3-state Potts model on the centred square lattice, with J₁, J₂, J₂′, J₃ and J₃′

The infinite centred square lattice consists of the integer points (x, y), of type A where x + y is even and B where it is odd, with metric R² = x² + y². Each site has one of 3 colours s, and H = Σ J δ(sᵢ, sⱼ), counting each pair once, with couplings labelled by symmetry class.

class | R² | example | pairs per site
1 | 1 | (0,0) to (1,0), A–B | 2
2 | 2 | (0,0) to (1,1), A–A | 1
2′ | 2 | (1,0) to (0,1), B–B | 1
3 | 4 | (0,0) to (2,0), A–A | 1
3′ | 4 | (−1,0) to (1,0), B–B | 1

Bound the ground-state energy per site, E₀, for (J₁, J₂, J₂′, J₃, J₃′) = (−5, 1, 2, 2, 5), (10, 4, 7, 4, −9), (20, 16, 8, −3, 12) and (6, 2, 3, 2, −6).

With spatial averages P = ⟨δ(sᵢ, sⱼ)⟩, the energy per site is E = 2J₁P₁ + J₂P₂ + J₂′P₂′ + J₃P₃ + J₃′P₃′. An inequality that holds in every state of a small cluster can be averaged over all the cluster's symmetry images. That makes it a linear constraint on these moments in any configuration, periodic or not. Below, a, b, c, … are the values on a cluster's sites, in order, and brackets give the classes of their pairs. Each step adds a constraint that the last optimum violates, and minimizes E again. The steps were picked from a wider search, with the final certificate known.

For (−5, 1, 2, 2, 5), E = −10P₁ + P₂ + 2P₂′ + 2P₃ + 5P₃′. Term by term, E ≥ −10 at the moments (P₁, P₂, P₂′, P₃, P₃′) = (1, 0, 0, 0, 0).
On the straight row a (−1,0), b (0,0), c (1,0) [ab, bc in class 1; ac in 3′], weights 1, −1, 1 give ⟨Σ N²⟩ = 3 − 4P₁ + 2P₃′ ≥ 1, or L₁ = 1 − 2P₁ + P₃′ ≥ 0. Here N is the total weight of the sites of one colour, and 3 integers with a given sum have the least Σ N² when as equal as possible. It was −1 at the last optimum; now linear programming gives E ≥ −5 at (1, 0, 0, 0, 1).
On the 4-site cluster a (−1,0), b (0,0), c (1,0), d (0,1) [ab, bc, bd in 1; ad, cd in 2′; ac in 3′], weights 1, −1, 1, 1 give ⟨Σ N²⟩ = 4 − 6P₁ + 4P₂′ + 2P₃′ ≥ 1+1, or L₂ = 1 − 3P₁ + 2P₂′ + P₃′ ≥ 0. It was −1; now E ≥ −9/2 at (1/2, 0, 1/4, 0, 0).
On the square a (1,−1), b (0,0), c (2,0), d (1,1) [ab, ac, bd, cd in 2; ad, bc in 3], unit weights give ⟨Σ N²⟩ = 4 + 8P₂ + 4P₃ ≥ 4+1+1, or L₃ = −1 + 4P₂ + 2P₃ ≥ 0. It was −1; now E ≥ −17/4 at (1/2, 1/4, 1/4, 0, 0).
The certificate is E + 17/4 = (7/2)L₁ + L₂ + (1/4)L₃ + (3/2)P₃ + (1/2)P₃′, in which no term is negative. From above, a search of periodic cells suggests colour 1 where 3x + 2y ≡ 0, 1, 3, 10 mod 12; colour 2 for 2, 4, 5, 7; otherwise colour 3 (24-site cell). Per cell 24 of 48, 6 of 24, 6 of 24, 0 of 24 and 0 of 24 pairs are alike, which matches the optimum, so E₀ = −17/4.
Relative to the ordering energy (a uniformly random configuration’s energy minus this one’s), 17/4, the gap went 135%, 18%, 5.9%, 0, and dropping one constraint reopens it to 82% (L₁), 12% (L₂) or 5.9% (L₃). For general couplings the multipliers are (−4J₁ − 3J₂′)/4 on L₁, J₂′/2 on L₂, J₂/4 on L₃, (2J₃ − J₂)/2 on P₃ and (4J₁ + J₂′ + 4J₃′)/4 on P₃′. Varying J₂ alone, the proof holds for 0 ≤ J₂ ≤ 4. Below 0 the structure is beaten by colour 1 at (0,0), (1,0), (0,1), (1,1); colour 2 at (0,2), (1,2), (0,3), (1,3); otherwise colour 3, with periods (2,2), (−2,4) (12-site cell), with moments (1/2, 1/2, 1/4, 0, 0).

For (10, 4, 7, 4, −9), E = 20P₁ + 4P₂ + 7P₂′ + 4P₃ − 9P₃′. With L₁ to L₃, E ≥ −8 at (0, 1/4, 0, 0, 1).
On the square a (0,0), b (1,0), c (0,1), d (1,1) [ab, ac, bd, cd in 1; ad in 2; bc in 2′], unit weights give ⟨Σ N²⟩ = 4 + 8P₁ + 2P₂ + 2P₂′ ≥ 4+1+1, or L₄ = −1 + 4P₁ + P₂ + P₂′ ≥ 0. It was −3/4; now E ≥ −5 at (0, 1, 0, 0, 1).
On (0,0), (2,0), (1,1) [ac, bc in 2; ab in 3], weights 1, 1, −1 give ⟨Σ N²⟩ = 3 − 4P₂ + 2P₃ ≥ 1, or L₅ = 1 − 2P₂ + P₃ ≥ 0. It was −1; now E ≥ −9/2 at (1/8, 1/2, 0, 0, 1).
On a (0,0), b (1,0), c (2,0), d (0,1), e (1,2) [ab, ad, bc in 1; bd, de in 2′; ac in 3; be in 3′; ae, cd, ce in a further class 4, with R² = 5], weights 1, 2, 1, 2, −1 give ⟨Σ N²⟩ = 11 + 12P₁ + 4P₂′ + 2P₃ − 4P₃′ ≥ 4+4+1, or L₆ = 1 + 6P₁ + 2P₂′ + P₃ − 2P₃′ ≥ 0. It was −1/4; now E ≥ −13/3 at (1/6, 1/3, 0, 0, 1).
On a (0,−1), b (0,0), c (1,0), d (2,0), e (0,1), f (1,1) [ab, bc, be, cd, cf, ef in 1; bf, df in 2; ac, ce in 2′; bd in 3; ae in 3′; ad, af, de in 4], weights −1, 1, 1, 1, 2, 1 give ⟨Σ N²⟩ = 9 + 12P₁ + 4P₂ + 2P₂′ + 2P₃ − 4P₃′ ≥ 4+4+1, or L₇ = 6P₁ + 2P₂ + P₂′ + P₃ − 2P₃′ ≥ 0. It was −1/3; now E ≥ −11/3 at (1/6, 1/2, 0, 0, 1).
On a (0,0), b (1,0), c (2,0), d (0,1), e (2,1), f (1,2) [ab, ad, bc, ce in 1; bd, be, df, ef in 2′; ac in 3; bf, de in 3′; ae, af, cd, cf in 4], weights 2, 3, 2, 1, 1, −1 give ⟨Σ N²⟩ = 20 + 32P₁ + 8P₂′ + 8P₃ − 4P₃′ ≥ 9+9+4, or L₈ = −1 + 16P₁ + 4P₂′ + 4P₃ − 2P₃′ ≥ 0. It was −1/3; now E ≥ −7/2 at (1/8, 1/2, 0, 1/4, 1).
On a (0,0), b (1,0), c (2,0), d (0,1), e (2,1), with [ab] for δ(a, b), add these lines, whose means follow the arrows:
  2([ab] + [ad] + [bc] + [ce]) → 8P₁
  [bd] + [be] → 2P₂′
  2[ac] → 2P₃
  −2[de] → −2P₃′
Over 3⁵ states the least sum is 0, so L₉ = 4P₁ + P₂′ + P₃ − P₃′ ≥ 0. It was −1/4; now E ≥ −3 at (1/6, 1/3, 0, 1/3, 1).
The certificate is E + 3 = 2L₇ + 2L₉ + 3P₂′ + 3(1 − P₃′). Take colour 1 at (0,0), (1,1); colour 2 at (1,0), (1,2), (1,3); otherwise colour 3, with periods (2,2), (2,−2) (8-site 2×2 cell). Per cell 4 of 16, 2 of 8, 0 of 8, 0 of 8 and 8 of 8 pairs are alike, and the moments are (1/4, 1/4, 0, 0, 1), so E₀ = −3.
Relative to the ordering energy, 26/3 + 3 = 35/3, the gap went 43%, 17%, 13%, 11%, 5.7%, 4.3%, 0, and dropping one constraint reopens it to 4.3% (L₇) or 4.3% (L₉). The simpler choice of colour 1 at (1,0); colour 2 at (0,1); otherwise colour 3, with periods (2,0), (0,2) (4-site √2×√2 cell) has moments (0, 1, 0, 1, 1), so the certificate's nonzero term is L₇ = 1, and it lies 2·1 = 2 above the lower bound.

For (20, 16, 8, −3, 12), E = 40P₁ + 16P₂ + 8P₂′ − 3P₃ + 12P₃′. With L₁ to L₉, E ≥ 5 at (0, 0, 1, 1, 0).
On (−1,0), (1,0), (0,1) [ac, bc in 2′; ab in 3′], weights 1, 1, −1 give ⟨Σ N²⟩ = 3 − 4P₂′ + 2P₃′ ≥ 1, or L₁₀ = 1 − 2P₂′ + P₃′ ≥ 0. It was −1; now E ≥ 6 at (1/8, 0, 1/2, 1, 0).
On a (0,0), b (2,0), c (0,1), d (1,1), e (2,1) [ac, be, cd, de in 1; ad, bd in 2; ab in 3; ce in 3′; ae, bc in 4], weights 2, −1, 2, 1, 1 give ⟨Σ N²⟩ = 11 + 12P₁ + 2P₂ − 4P₃ + 4P₃′ ≥ 4+4+1, or L₁₁ = 1 + 6P₁ + P₂ − 2P₃ + 2P₃′ ≥ 0. It was −1/4; now E ≥ 19/3 at (1/6, 0, 1/3, 1, 0).
On a (−1,0), b (0,0), c (1,0), d (−1,1), e (1,1), f (0,2) [ab, ad, bc, ce in 1; bd, be, df, ef in 2; bf, de in 3; ac in 3′; ae, af, cd, cf in 4], weights 2, 3, 2, 1, 1, −1 give ⟨Σ N²⟩ = 20 + 32P₁ + 8P₂ − 4P₃ + 8P₃′ ≥ 9+9+4, or L₁₂ = −1 + 16P₁ + 4P₂ − 2P₃ + 4P₃′ ≥ 0. It was −1/3; now E ≥ 13/2 at (3/16, 0, 1/4, 1, 0).
On the centred square a (0,−1), b (−1,0), c (0,0), d (1,0), e (0,1) [ac, bc, cd, ce in 1; ab, ad, be, de in 2′; ae, bd in 3′], unit weights give ⟨Σ N²⟩ = 5 + 8P₁ + 8P₂′ + 4P₃′ ≥ 4+4+1, or L₁₃ = −1 + 2P₁ + 2P₂′ + P₃′ ≥ 0. It was −1/8; now E ≥ 41/6 at (1/6, 0, 1/3, 5/6, 0).
On a (−1,0), b (0,0), c (1,0), d (1,1) [ab, bc, cd in 1; bd in 2; ac in 3′; ad in 4], unit weights give ⟨Σ N²⟩ = 4 + 6P₁ + 2P₂ + 2P₃′ + 2P₄ ≥ 4+1+1, or −1 + 3P₁ + P₂ + P₃′ + P₄ ≥ 0. On a (−1,0), b (0,0), c (1,0), d (0,2) [ab, bc in 1; bd in 3; ac in 3′; ad, cd in 4], weights 1, 1, 1, −1 give ⟨Σ N²⟩ = 4 + 4P₁ − 2P₃ + 2P₃′ − 4P₄ ≥ 1+1, or 1 + 2P₁ − P₃ + P₃′ − 2P₄ ≥ 0. Adding these two with weights 2 and 1 cancels P₄ and leaves L₁₄ = −1 + 8P₁ + 2P₂ − P₃ + 3P₃′ ≥ 0. It was −1/2; now E ≥ 217/26 at (9/52, 0, 4/13, 1/2, 1/26).
On a (−1,0), b (0,0), c (1,0), d (0,2) [ab, bc in 1; bd in 3; ac in 3′; ad, cd in 4], weights 1, 1, 1, −1 give ⟨Σ N²⟩ = 4 + 4P₁ − 2P₃ + 2P₃′ − 4P₄ ≥ 1+1, or 1 + 2P₁ − P₃ + P₃′ − 2P₄ ≥ 0. On a (0,0), b (1,0), c (2,0), d (0,1), e (1,1), f (2,1), g (1,2) [ab, ad, bc, be, cf, de, ef, eg in 1; ae, ce in 2; bd, bf, dg, fg in 2′; ac in 3; bg, df in 3′; af, ag, cd, cg in 4], weights 1, 1, 1, 1, 2, 1, 1 give ⟨Σ N²⟩ = 10 + 24P₁ + 8P₂ + 8P₂′ + 2P₃ + 4P₃′ + 8P₄ ≥ 9+9+4, or −6 + 12P₁ + 4P₂ + 4P₂′ + P₃ + 2P₃′ + 4P₄ ≥ 0. Adding these two with weights 2 and 1 cancels P₄ and leaves L₁₅ = −4 + 16P₁ + 4P₂ + 4P₂′ − P₃ + 4P₃′ ≥ 0. It was −9/26; now E ≥ 9 at (3/16, 0, 3/8, 1/2, 0).
The certificate is E − 9 = L₁₄ + 2L₁₅ + 6P₂ + P₃′. Take colour 1 at (1,0), (0,1); colour 2 at (0,0), (0,2), (0,3); otherwise colour 3, with periods (2,2), (2,−2) (8-site 2×2 cell). Per cell 4 of 16, 0 of 8, 2 of 8, 8 of 8 and 0 of 8 pairs are alike, and the moments are (1/4, 0, 1/4, 1, 0), so E₀ = 9.
Relative to the ordering energy, 73/3 − 9 = 46/3, the gap went 26%, 20%, 17%, 16%, 14%, 4.3%, 0, and dropping one constraint reopens it to 3.3% (L₁₄) or 4.3% (L₁₅). The simpler choice of colour 1 where x − y ≡ 0 mod 3; colour 2 for 1; otherwise colour 3 (6-site cell) has moments (0, 1/2, 1/2, 0, 0), so the certificate's nonzero term is P₂ = 1/2, and it lies 6·(1/2) = 3 above the lower bound.

For (6, 2, 3, 2, −6), E = 12P₁ + 2P₂ + 3P₂′ + 2P₃ − 6P₃′. With L₁ to L₁₅, E ≥ −8/3 at (1/6, 1/3, 0, 1/3, 1).
On (0,0), (0,1), (2,1) [ab in 1; bc in 3′; ac in 4], weights 1, 1, −1 give ⟨Σ N²⟩ = 3 + 2P₁ − 2P₃′ − 2P₄ ≥ 1, or 1 + P₁ − P₃′ − P₄ ≥ 0. On (−1,0), (0,0), (1,2) [ab in 1; bc in 4; ac in a further class 5′, with R² = 8], weights 1, 1, −1 give ⟨Σ N²⟩ = 3 + 2P₁ − 2P₄ − 2P₅′ ≥ 1, or 1 + P₁ − P₄ − P₅′ ≥ 0. On a (0,−1), b (1,−1), c (0,0), d (1,0), e (2,0), f (1,1), g (2,1) [ab, ac, bd, cd, de, df, eg, fg in 1; bc, be, cf, ef in 2; ad, dg in 2′; bf, ce in 3; ae, af, bg, cg in 4; ag in 5′], weights 1, 1, 1, 2, 1, 1, 1 give ⟨Σ N²⟩ = 10 + 24P₁ + 8P₂ + 8P₂′ + 4P₃ + 8P₄ + 2P₅′ ≥ 9+9+4, or −6 + 12P₁ + 4P₂ + 4P₂′ + 2P₃ + 4P₄ + P₅′ ≥ 0. Adding these three with weights 3, 1 and 1 cancels P₄ and P₅′ and leaves L₁₆ = −2 + 16P₁ + 4P₂ + 4P₂′ + 2P₃ − 3P₃′ ≥ 0. It was −1/3; now E ≥ −5/2 at (0, 1/2, 1/2, 1/2, 1).
The certificate is E + 5/2 = L₉ + (1/2)L₁₆ + (7/2)(1 − P₃′). Take colour 1 at (0,0), (1,1); colour 2 at (1,0), (1,2), (1,3); otherwise colour 3, with periods (2,2), (2,−2) (8-site 2×2 cell). Per cell 4 of 16, 2 of 8, 0 of 8, 0 of 8 and 8 of 8 pairs are alike, and the moments are (1/4, 1/4, 0, 0, 1), so E₀ = −5/2.
Relative to the ordering energy, 13/3 + 5/2 = 41/6, the gap went 2.4%, 0, and dropping one constraint reopens it to 3.7% (L₉) or 2.4% (L₁₆). In this structure (0,2) and its periodic copies can each change at no cost, and no two share a term, so the residual entropy is at least (1/8) ln 2 per site.

The searches whose results were kept took 0.4 s.